58 electrons in a three-dimensional parabolic dot

N = 58 electrons have H = Σ½(pᵢ² + rᵢ²) + ΣV(rᵢⱼ) on ℝ³, in oscillator units, with V = 4/r for each of 1653 pair distances r. This is Hooke's atom with ω = 1/16 in atomic units. E is the ground-state energy.

Bounds are rounded outwards (lower ones down, upper ones up), and the constants in the tangent bound in the safe direction. Gaps come from the printed numbers.

Filling shells gives 2 × 1.5 + 6 × 2.5 + 12 × 3.5 + 20 × 4.5 + 18 × 5.5 = 249 for V = 0, of which 247.5 is internal. Keeping fractions x of the internal kinetic energy and y of the trap leaves 247.5√(xy).

Tangent: convexity in r² gives 1/r ≥ 3/(2 × 6.25) − r²/(2 × 6.25³). Over 1653 pairs that uses 58 × 4/6.25³ ≤ 0.950272 of the trap, so E ≥ 1.5 + 247.5√0.049728 + 9918/6.25, at least 1643.57.

Pairs: give them 0.8 of the kinetic energy and 0.99 of the trap, as 1.6p²/58 + 0.99r²/116 + 4/r each. Its levels are certified to be at least 0.9999 if even and 1.0013 if odd, and the Young diagram [2²⁹] allows the most even pairs, (1653 − 783)/2 = 435. So E ≥ 1.5 + 247.5√(0.2 × 0.01) + 435 × 0.9999 + 1218 × 1.0013 ≥ 1667.10. Giving them everything, as Hall and Post do, yields 1667.43, which is better.

Onsager: centre a countercharge 58 on the centre of mass, ρ = 0, filling a ball of radius 6.25. Its potential is at least 87(1 − ρ²/117.1875)/6.25, and its self-energy is 2018.4/6.25. Spreading each electron in a ball of radius 6.25/∛58 costs at most 0.9∛58/6.25. As field energy is positive, ΣV + 0.95027 × ½Σρᵢ² ≥ 4 × (484.416 − 32.330) up to rounding, so E ≥ 1.5 + 247.5√0.04973 + 1808.344, at least 1865.03.

From above, average the C(30, 18) determinants of least quanta at internal frequency Ω. By relative quanta q, with 1/r in units of √(Ω/2π):
q | pairs | ⟨1/r⟩ | product
0 | 312097/3712 | 2 | 168.156
1 | 200169/464 | 4/3 | 575.198
2 | 157713/928 | 7/6 | 198.274
3 | 55455/116 | 1 | 478.060
4 | 235995/1856 | 11/12 | 116.556
5 | 118377/464 | 5/6 | 212.602
6 | 43337/928 | 25/32 | 36.484
7 | 13041/232 | 35/48 | 40.987
8 | 16065/3712 | 133/192 | 2.998
The sum is 1829.315, so the energy is 1.5 + 123.75(Ω + 1/Ω) + 2919.164√Ω, and Ω = 0.19 gives E ≤ 1948.77.

Relative to the shift 1948.77 − 249, the gaps are 18% for the tangent, 17% for pairs and 4.9% for Onsager, so 1865.03 ≤ E ≤ 1948.77.

For other N:
N | free | tangent point | tangent bound | radius | Onsager | Ω | upper
29 | 100.5 | 5 | 515.26 | 5 | 569.43 | 0.24 | 606.86
57 | 243.5 | 6.2 | 1596.39 | 6.2 | 1811.02 | 0.19 | 1892.74
59 | 254.5 | 6.3 | 1690.98 | 6.25 | 1920.45 | 0.19 | 2005.48
116 | 618 | 7.8 | 5224.19 | 7.8 | 6042.78 | 0.15 | 6228.14